The lowest level of charges 6 and −1 in a plane at R = 0.16, by local energies

In atomic units and in the 2D continuum, one electron has h = −∇²/2 − 6/r₁ + 1/r₂, with the two centres fixed 0.16 apart. Bound its lowest energy E.

Final and intermediate bounds are rounded outwards (lower ones down, upper ones up), with their coefficients and those of P rounded in the safe direction. Gaps come from the printed bounds.

1. One centre. Dropping 1/r₂ leaves an atom, whose lowest level here has n = 1/2: E ≥ −6²/(1/2) = −72.

2. Separation. Put ξ = (r₁ + r₂)/0.16, η = (r₂ − r₁)/0.16, x = (1 − η)/2 and ψ = (ξ + c)^σ·e^(βη − pξ)P(x), with σ = 0.8/(2p) − 1/2. Then hψ/ψ + 2p²/0.16² = (GP/P − f)/(2r₁r₂), where y = 1/(ξ + c),
f = σ[2pc + σ − 2(p(c² − 1) + c(σ − 1/2))y + (σ − 1)(c² − 1)y²] and GP = x(1 − x)(4(p² − β²)P + 4βP′ − P″) + (1 − 2x)((β − 1.12)P − (1/2)P′).
By Barta's inequality, P > 0 and GP ≥ P·max f prove that h is at least −2p²/R², with R the distance between the centres. P comes from the power series, and a polynomial is nonnegative on [0, 1] if its coefficients' running sums are.
At p = 0.925, σ = 0.8/1.85 − 1/2 ≈ −0.067568, and c = 1.3 gives f ≤ −0.1579 − 0.0134y + 0.0498y² ≤ −0.1543 for 0 < y ≤ 1/2.3.
With β = 1, P = 1 + 0.068x has GP + 0.1543P = 0.0003 + 0.0048324x + 0.28255x² + 0.03927x³, with running sums 0.0003, 0.0051324, 0.2876824, 0.3269524.
So E ≥ −2·0.925²/0.16² = −34225/512 ≥ −66.846.
At p = 0.917, σ = 0.8/1.834 − 1/2 ≈ −0.063795, and c = 1.3 gives f ≤ −0.1480 − 0.0127y + 0.0469y² ≤ −0.1446 for 0 < y ≤ 1/2.3.
With β = 0.8, P = 1 − 0.351x + 0.01x² − 0.012x³ has GP + 0.1446P = 0.0001 + 0.0009214x + 0.005201844x² + 0.011388516x³ + 0.089841768x⁴ + 0.009642672x⁵, with running sums 0.0001, 0.0010214, 0.006223244, 0.01761176, 0.107453528, 0.1170962.
So E ≥ −2·0.917²/0.16² ≥ −65.695.
At p = 0.9147, σ = 0.8/1.8294 − 1/2 ≈ −0.062698, and c = 1.275 gives f ≤ −0.14231 − 0.01820y + 0.04169y² ≤ −0.14225 for 0 < y ≤ 1/2.275.
With β = 0.5, P = 1 − 0.9555x + 0.3922x² − 0.1217x³ + 0.0223x⁴ − 0.0045x⁵ has GP + 0.14225P = 0.000094485x + 0.00017607402x² + 0.000623640972x³ − 0.000883195604x⁴ + 0.03182730284x⁵ − 0.023471676848x⁶ + 0.01056016962x⁷, with running sums 0, 0.000094485, 0.00027055902, 0.000894199992, 0.000011004388, 0.031838307228, 0.00836663038, 0.0189268.
So E ≥ −2·0.9147²/0.16² ≥ −65.366.

3. The reverse inequality. If GP ≤ fP everywhere, ψ is a trial state with energy at most −2p²/0.16². With c = 1.275, p = 0.913 gives f ≥ −0.140246 − 0.017972y + 0.041112y² ≥ −0.14222.
With β = 0.5, P = 1 − 0.95556x + 0.38805x² − 0.12261x³ + 0.02034x⁴ − 0.00577x⁵ − 0.00009x⁶ has GP + 0.14222P = −0.0000065432x − 0.00001870356x² + 0.00000918216x³ − 0.00013082736x⁴ − 0.0000368552x⁵ − 0.01467974616x⁶ + 0.01422708768x⁷ + 0.00021008484x⁸, with running sums 0, −0.0000065432, −0.00002524676, −0.0000160646, −0.00014689196, −0.00018374716, −0.01486349332, −0.00063640564, −0.0004263208.
So E ≤ −2·0.913²/0.16² ≤ −65.122.

Result: −65.366 ≤ E ≤ −65.122. Relative to the trial state's total binding, 65.122, the gaps are 10.6% (one centre), 2.6% (P of degree 1), 0.88% (P of degree 3) and 0.37% (P of degree 5). Numerical separation gives −65.244 (uncertified), 0.122 above the lower bound and 0.122 below the upper. At p = 0.9147, the best functions of ξ and η would have max f ≈ −0.142802 and min GP/P ≈ −0.141228 (uncertified), where the proof has −0.14225 for both.
With the centres' own energy −6/0.16, the total lies between −102.866 and −102.622, at least 30.622 below the separated limit −72.

Second case. One electron has h = −∇²/2 − 6/r₁ + 1/r₂, with the two centres fixed 0.24 apart.

1. One centre. As in the last case.

2. Separation. Put ξ = (r₁ + r₂)/0.24, η = (r₂ − r₁)/0.24, x = (1 − η)/2 and ψ = (ξ + c)^σ·e^(βη − pξ)P(x), with σ = 1.2/(2p) − 1/2. Then hψ/ψ + 2p²/0.24² = (GP/P − f)/(2r₁r₂), where y = 1/(ξ + c),
f = σ[2pc + σ − 2(p(c² − 1) + c(σ − 1/2))y + (σ − 1)(c² − 1)y²] and GP = x(1 − x)(4(p² − β²)P + 4βP′ − P″) + (1 − 2x)((β − 1.68)P − (1/2)P′).
At p = 1.404, σ = 1.2/2.808 − 1/2 ≈ −0.072650, and c = 1.2 gives f ≤ −0.2395 − 0.0100y + 0.0343y² ≤ −0.2369 for 0 < y ≤ 1/2.2.
With β = 1.5, P = 1 + 0.11x has GP + 0.2369P = 0.0019 + 0.021123x + 0.37207104x² + 0.12266496x³, with running sums 0.0019, 0.023023, 0.39509404, 0.517759.
So E ≥ −2·1.404²/0.24² = −68.445.
At p = 1.399, σ = 1.2/2.798 − 1/2 ≈ −0.071122, and c = 1.2 gives f ≤ −0.2337 − 0.0099y + 0.0336y² ≤ −0.2312 for 0 < y ≤ 1/2.2.
With β = 1.4, P = 1 − 0.098x − 0.032x² has GP + 0.2312P = 0.0002 + 0.0027864x + 0.021374808x² + 0.339741064x³ − 0.000358272x⁴, with running sums 0.0002, 0.0029864, 0.024361208, 0.364102272, 0.363744.
So E ≥ −2·1.399²/0.24² ≥ −67.959.
At p = 1.3968, σ = 1.2/2.7936 − 1/2 ≈ −0.070447, and c = 1.19 gives f ≤ −0.22922 − 0.01375y + 0.03138y² ≤ −0.22895 for 0 < y ≤ 1/2.19.
With β = 1.2, P = 1 − 0.5021x + 0.0726x² − 0.0231x³ has GP + 0.22895P = 0.000273165x − 0.000146492016x² + 0.012797546712x³ + 0.114833968128x⁴ + 0.047221042176x⁵, with running sums 0, 0.000273165, 0.000126672984, 0.012924219696, 0.127758187824, 0.17497923.
So E ≥ −2·1.3968²/0.24² ≥ −67.745.

3. The reverse inequality. If GP ≤ fP everywhere, ψ is a trial state with energy at most −2p²/0.24². With c = 1.19, p = 1.3938 gives f ≥ −0.225789 − 0.013595y + 0.030939y² ≥ −0.22729.
With β = 1, P = 1 − 0.9054x + 0.3379x² − 0.119x³ has GP + 0.22729P = −0.00001 − 0.000102606x − 0.000132707304x² − 0.000655092192x³ − 0.456679116944x⁴ + 0.44871493744x⁵, with running sums −0.00001, −0.000112606, −0.000245313304, −0.000900405496, −0.45757952244, −0.008864585.
So E ≤ −2·1.3938²/0.24² ≤ −67.454.

Result: −67.745 ≤ E ≤ −67.454. Relative to the trial state's total binding, 67.454, the gaps are 6.7% (one centre), 1.5% (P of degree 1), 0.75% (P of degree 2) and 0.43% (P of degree 3). Numerical separation gives −67.623 (uncertified). At p = 1.3968, the best functions of ξ and η would have max f ≈ −0.229328 and min GP/P ≈ −0.226932 (uncertified), where the proof has −0.22895 for both.
With the centres' own energy −6/0.24, the total lies between −92.745 and −92.454, at least 20.454 below the separated limit −72.